First stop band for sound in a laminate of four layers

Longitudinal waves cross an infinite laminate of period 1, obeying −(p u′)′ = λ w u with λ = (2πν)². Its layers have thicknesses d = 0.6, 0.2, 0.1 and 0.1, moduli p = 20, 2, 4 and 2, and densities w = 5, 8, 1.5 and 3. Bound the frequencies ν₁ and ν₂ at the edges of the first gap.

Bounds are rounded outwards (lower ones down, upper ones up). Percentages come from the printed numbers, and those after “at least” are rounded down.

The edges are the two lowest antiperiodic eigenvalues λⱼ = 1/xⱼ, and by Hadamard's theorem the period's transfer matrix has (2 + tr T)/4 = Π(1 − λxⱼ). A layer with r = d/p, m = wd and φ² = λrm multiplies (u, pu′) by [[cos φ, r sin φ/φ], [−λm sin φ/φ, cos φ]]. The running product T is a power series with exact rational coefficients, shown here cut short and rounded:

through layer | r | m | T₁₁ | T₁₂ | T₂₁ | T₂₂
1 | 0.03 | 3 | 1 − 0.045λ + 0.0003375λ² | 0.03 − 0.00045λ | −3λ + 0.045λ² | 1 − 0.045λ + 0.0003375λ²
2 | 0.1 | 1.6 | 1 − 0.425λ + 0.017504λ² | 0.13 − 0.010017λ | −4.6λ + 0.39967λ² | 1 − 0.173λ + 0.0070042λ²
3 | 0.025 | 0.15 | 1 − 0.541875λ + 0.028365λ² | 0.155 − 0.014601λ | −4.75λ + 0.47214λ² | 1 − 0.194375λ + 0.0088438λ²
4 | 0.05 | 0.3 | 1 − 0.786875λ + 0.056639λ² | 0.205 − 0.025607λ | −5.05λ + 0.67107λ² | 1 − 0.248375λ + 0.014808λ²

The full, unrounded product has
(2 + tr T)/4 ≈ 1 − 0.2588125 λ + 0.01786167 λ² − 0.0004714449 λ³ + 6.601471×10⁻⁶ λ⁴ − 5.735850×10⁻⁸ λ⁵ + …

The xⱼ are the Green's operator's eigenvalues, all positive, and Newton's identities give its traces sₙ = Σ xⱼⁿ:
s₁ = Σr Σm/4 = 0.205×5.05/4 = 0.2588125
s₂ ≈ 0.2588125 s₁ − 0.01786167 × 2 ≈ 0.03126057
s₃ ≈ 0.2588125 s₂ − 0.01786167 s₁ + 0.0004714449 × 3 ≈ 0.004882138
s₄ ≈ 0.2588125 s₃ − 0.01786167 s₂ + 0.0004714449 s₁ − 6.601471×10⁻⁶ × 4 ≈ 0.0008008023
s₅ ≈ 0.2588125 s₄ − 0.01786167 s₃ + 0.0004714449 s₂ − 6.601471×10⁻⁶ s₁ + 5.735850×10⁻⁸ × 5 ≈ 0.0001333704

Since x₁ ≤ s₁, ν₁ ≥ 0.312 (Lyapunov, Krein). The ratio sₙ/sₙ₋₁ bounds x₁ from below, being a weighted mean of the xⱼ. Likewise the roots of (s₃ − xs₂)(s₅ − xs₄) = (s₄ − xs₃)² are Ritz values, and bound x₁ and x₂ from below. From these s₂ to s₅, x² − 0.216653x + 0.00821886 ≈ 0, so x₁ ≥ 0.16762 and x₂ ≥ 0.0490. Each leaves less of s₅ for the other: x₁⁵ + x₂⁵ ≤ s₅, with x₂ ≤ x₁, gives x₁ ≤ 0.16782 and x₂ ≤ 0.0638. The exact traces confirm all four. Without rounding, in terms of ν = 1/(2π√x), and ending at other traces, against a true gap of about 0.29543 (uncertified, from the roots of 2 + tr T):

last trace | ν₁ | ν₂ | share of the gap proved
1 | ≥ 0.312 | ≥ 0.442 | none
2 | [0.378, 0.458] | ≥ 0.450 | none
3 | [0.386, 0.403] | ≥ 0.497 | 31.8%
4 | [0.3880, 0.3912] | [0.549, 1.002] | 53.4%
5 | [0.38851, 0.38874] | [0.630, 0.719] | 81.7%
6 | [0.388563, 0.388576] | [0.671, 0.690] | 95.6%
7 | [0.3885669, 0.3885676] | [0.6818, 0.6848] | 99.3%
8 | [0.3885670, 0.3885672] | [0.68363, 0.68413] | 99.9%
9 | [0.3885671, 0.3885672] | [0.683934, 0.684016] | 99.98%

Nine traces take 46 ms and forbid 0.3885672 < ν < 0.683934, a band 55% as wide as its central frequency. By their upper bounds, the two edges supply at least 64% and 20% of s₁, and 96% and 3.2% of s₃. The travel time is Σ√(rm) ≈ 0.300 + 0.400 + 0.0612 + 0.122, so Bragg's condition gives ν ≈ 0.566, inside the gap.